Ground-state energy of soft matter in 4 dimensions with the flat-topped repulsion exp(−(r/1.1)⁶)

Identical classical particles lie in 4 dimensions at mean density 1, with the pair energy v(r) = exp(−(r/1.1)⁶). They may coincide. Bound e₀, the infimum of the energy per particle e over all periodic configurations, with any cell and any number of particles in it.

Bounds are rounded outwards (lower ones down, upper ones up). Unless stated otherwise, gaps come from the printed bounds, and shares of the gap are rounded so that they add up.

Poisson summation gives, for any smooth and rapidly falling radial h,
e = [ĥ(0) − h(0)]/2 + ½ Σ n (v − h)(r) + ½ Σ m ĥ(k),
where n is the mean number of partners at distance r, m ≥ 0 is the Bragg intensity at |k| > 0 (1 for each reciprocal vector of a lattice), and transforms use exp(−2πik·x). The first term is Cohn and Kumar's bound if h ≤ v and ĥ ≥ 0. Numerically v̂(0) = 6.522, and v̂ dips to −0.23 at k = 0.92, so h = v isn't allowed. The D₄ crystal has its first Bragg shell at 1.189, and putting that at the dip would take (1.189/0.92)⁴ = 2.8 particles per site.

The best trial crystal from a wider scan, and four of its rivals, with each pair on a site costing v(0) = 1. Both v and e use the unrounded r, and e covers all shells, with the tail bounded.
crystal | per site | first three r (n) on other sites | v(r) | e, at most
D₄ | 2 | 1.414 (48), 2 (48), 2.449 (192) | 0.0109, <10⁻¹², <10⁻¹² | 0.7625
A₄ | 2 | 1.375 (40), 1.945 (60), 2.382 (120) | 0.0219, <10⁻¹², <10⁻¹² | 0.939
D₄ | 3 | 1.565 (72), 2.213 (72), 2.711 (288) | 0.000250, <10⁻¹², <10⁻¹² | 1.009
A₄ | 3 | 1.522 (60), 2.152 (90), 2.636 (180) | 0.000896, <10⁻¹², <10⁻¹² | 1.027
A₄* | 3 | 1.439 (30), 1.763 (60), 2.276 (60) | 0.00660, 4.4×10⁻⁸, <10⁻¹² | 1.099
Thick alternating slabs of two crystals do better: D₄ with 3 per site (volume 0.76 per particle, e ≤ 1.1477) and D₄ with 2 per site (volume 1.02 per particle, e ≤ 0.7291). The lever rule gives them 1/13 and 12/13 of the particles, so e₀ ≤ 0.7613.

A certificate of degree 3. With x = 0.6πr² and y = πk²/0.6, the transform takes x, x², x³ times e⁻ˣ to 2 − y, 6 − 6y + y², 24 − 36y + 12y² − y³ times 0.6^(−2) e⁻ʸ. So
h = (0.998 + 0.124x + 0.015x² − 0.0233x³) e⁻ˣ has
ĥ = 0.6^(−2) (0.7768 + 0.6248y − 0.2646y² + 0.0233y³) e⁻ʸ.
Interval arithmetic proves h ≤ v and ĥ ≥ 0. It's nearly tight at r = 0 (v = 1.000, h = 0.9980), r = 1.45 (v = 0.005267, h = 0.005220) and k = 1.08 (ĥ = 0.00019). With ĥ(0) = 2.1578 it gives e₀ ≥ 0.57.

Higher degrees, verified in the same way, with the best of five widths. Gaps are relative to the upper bound. The shells (uncertified) are the first with a weight over 0.001 in the relaxed optimum, the cheapest n, m ≥ 0 that obey Poisson's formula to that degree. No configuration need have them.
degree | x/πr² | r (n) | k (m) | lower bound | gap | seconds (for that width)
3 | 0.6 | 0 (0.83), 1.447 (60.7) | 1.085 (38.4) | 0.585 | 23% | 0.05
7 | 0.6 | 0 (1.06), 1.447 (55.9), 2.343 (225) | 1.01 (27.3), 1.67 (150) | 0.6850 | 10% | 0.05
15 | 0.5 | 0 (1.09), 1.447 (55.3), 2.276 (162) | 1.001 (26.5), 1.576 (78.1) | 0.6983 | 8.3% | 0.1
27 | 1 | 0 (1.09), 1.447 (55.2), 2.273 (158) | 1.001 (26.4), 1.572 (75.8) | 0.6988 | 8.2% | 0.2
41 | 1 | 0 (1.09), 1.447 (55.2), 2.273 (158) | 1.001 (26.4), 1.572 (75.7) | 0.6988 | 8.2% | 0.4
So 0.6988 ≤ e₀ ≤ 0.7613.

The gap, from unrounded values, shell by shell in the best trial state (within a slab, m is multiplied by its density):
crystal, per site | shell | n or m | share of gap
D₄, 3 | r = 0 | 2 | under 0.1%
D₄, 3 | r = 1.461 | 72 | 0.5%
D₄, 3 | k = 0.968 | 31.6 | 1.7%
D₄, 3 | k = 1.369 | 31.6 | 3.4%
D₄, 2 | r = 0 | 1 | under 0.1%
D₄, 2 | r = 1.421 | 48 | 19.2%
D₄, 2 | k = 0.995 | 23.5 | 0.4%
D₄, 2 | k = 1.407 | 23.5 | 18.0%
The density difference between the slabs, which is intensity near k = 0, supplies 11.9%. Farther shells supply 44.9%.

The last h also proves e₀ ≥ 1.1988ρ − 0.5 at every density ρ. If no two particles are closer than r₀, h ≤ v is only needed beyond it, and degree 41 gives e ≥ 0.7089 for r₀ = 0.1, e ≥ 0.7406 for r₀ = 0.2 and e ≥ 0.7986 for r₀ = 0.3. So no configuration that keeps all particles 0.3 apart can reach e₀.